Lowest level of a dodecomino with free, attractive and hard walls

· A B C D
E F G H I
J K L · ·

In the union of these 12 unit squares, a particle has the energy ∫|∇ψ|² + ∮αψ², so that ∂ψ/∂n + αψ = 0 on the boundary. Here α = ∞ (hard, ψ = 0) along the left of A; α = −1 along the top of E, the bottom of HI and the right of DI; and α = 0 (free, or Neumann) on every other wall. Bound the lowest eigenvalue λ, in the continuum, and decide its sign. How does λ respond to a change of one wall?

Bounds are rounded outwards (lower ones down, upper ones up). Gaps come from the printed numbers.

Along a straight run of squares, the energy per unit probability is at least the lowest level of an interval with the same length and end coefficients.

direction | runs | length | α at the ends | level ≥
along x | ABCD | 4 | −1, ∞ | −0.9987
along x | EFGHI | 5 | −1, 0 | −1.0002
along x | JKL | 3 | 0, 0 | 0
along y | AFK, BGL | 3 | 0, 0 | 0
along y | CH, DI, EJ | 2 | −1, 0 | −1.0665

No square's two runs are cheaper than E's, so slicing gives λ ≥ −2.0667.

From above, try a piecewise bilinear ψ with these corner values:

 ·  0  0  1  2  5
 0  0  0  1  3  8
 0  0  0  1  7 20
 0  0  0  0  ·  ·

Summed over A to L, ∫|∇ψ|² = (0 + 6 + 16 + 124 + 0 + 0 + 6 + 136 + 934 + 0 + 0 + 4)/6 = 613/3 and ∫ψ² = (0 + 12 + 118 + 790 + 0 + 0 + 12 + 388 + 3700 + 0 + 0 + 4)/36 = 1256/9. The integral of ψ² is 1399/3 where α = −1. So λ ≤ −1179/628 ≤ −1.877.

Hersch's method gives each shared edge its own number p, and adds p∫ψ² over that edge to the energy on one side and −p∫ψ² on the other, which changes nothing in total. Each square then separates into intervals with these Robin coefficients at their ends (α at walls), and λ is at least the lowest square's level. The table gives each interval's two coefficients and its ground state, with rounded constants and coordinates measured within the square, and adds up the exact levels, each rounded down.

square | x ends: ground state | y ends: ground state | level ≥
A | (∞, −1.574): sinh(1.39x) | (−0.106, 0): cosh(0.331(1−y)) | −1.9326 − 0.1099 = −2.0425
B | (1.574, −1.092): sinh(1.04x + 0.79) | (−0.743, 0): cosh(0.984(1−y)) | −1.0753 − 0.9688 = −2.0441
C | (1.092, −1.051): sinh(1.05x + 1.9) | (−0.733, 0): cosh(0.976(1−y)) | −1.0928 − 0.9521 = −2.0449
D | (1.051, −1): sinh(0.992x + 1.8) | (−0.797, 0): cosh(1.03(1−y)) | −0.9843 − 1.0607 = −2.0450
E | (0, −0.602): cosh(0.863x) | (0.249, −1): cosh(1.14y + 0.22) | −0.7445 − 1.3005 = −2.0450
F | (0.602, −1.471): cosh(1.53x + 0.42) | (0.209, 0.106): cos(0.552y − 0.36) | −2.3474 + 0.3045 = −2.0429
G | (1.471, −1.966): cosh(1.98x + 0.96) | (1.61, 0.743): cos(1.37y − 0.87) | −3.9090 + 1.8649 = −2.0441
H | (1.966, −1.074): sinh(0.976x + 0.54) | (−1, 0.733): cosh(1.04(1−y) + 0.87) | −0.9528 − 1.0907 = −2.0435
I | (1.074, −1): sinh(0.989x + 1.6) | (−1, 0.797): cosh(1.03(1−y) + 1.0) | −0.9774 − 1.0676 = −2.0450
J | (0, −1.158): cosh(1.33x) | (0, −0.249): cosh(0.521y) | −1.7732 − 0.2712 = −2.0444
K | (1.158, −1.335): cosh(1.35x + 1.3) | (0, −0.209): cosh(0.474y) | −1.8192 − 0.2245 = −2.0437
L | (1.335, 0): cos(0.952(1−x)) | (0, −1.61): cosh(1.72y) | 0.9054 − 2.9491 = −2.0437

Hence λ ≥ −2.0450, set by D, E and I. Subdividing tightens this. Each row below uses the optimal p on its grid for the lower bound, and Rayleigh–Ritz with piecewise biquadratic functions for the upper one. The best trial state's kinetic energy is 1.90. Graded parts grow as 1:3:5:… from both ends.

parts per side | numbers p | functions | lower | upper | gap/kinetic energy | time
1 | 16 | 62 | −2.0448 | −2.0350 | 0.52% | 8 ms
2 equal | 80 | 220 | −2.0423 | −2.0386 | 0.19% | 30 ms
4 graded | 352 | 824 | −2.04043 | −2.03944 | 0.052% | 50 ms
8 graded | 1472 | 3184 | −2.03986 | −2.03959 | 0.014% | 0.2 s
16 graded | 6016 | 12512 | −2.039690 | −2.039622 | 0.0036% | 1.0 s

The attraction pulls λ below zero, which the bilinear trial state is the first to prove.

With a single wall changed, the same two methods give these enclosures of λ, for seven of the eight walls.

wall | α | lower | upper
left of A | ∞ → 0 | −2.040 | −2.039
bottom of HI | −1 → 0 | −0.9932 | −0.9930
right of DI | −1 → 0 | −0.7221 | −0.7212
top of E | −1 → 0 | −2.040 | −2.039
bottom of JKL | 0 → ∞ | −2.040 | −2.038
left of EJ | 0 → ∞ | −2.040 | −2.039
right of L | 0 → ∞ | −2.031 | −2.028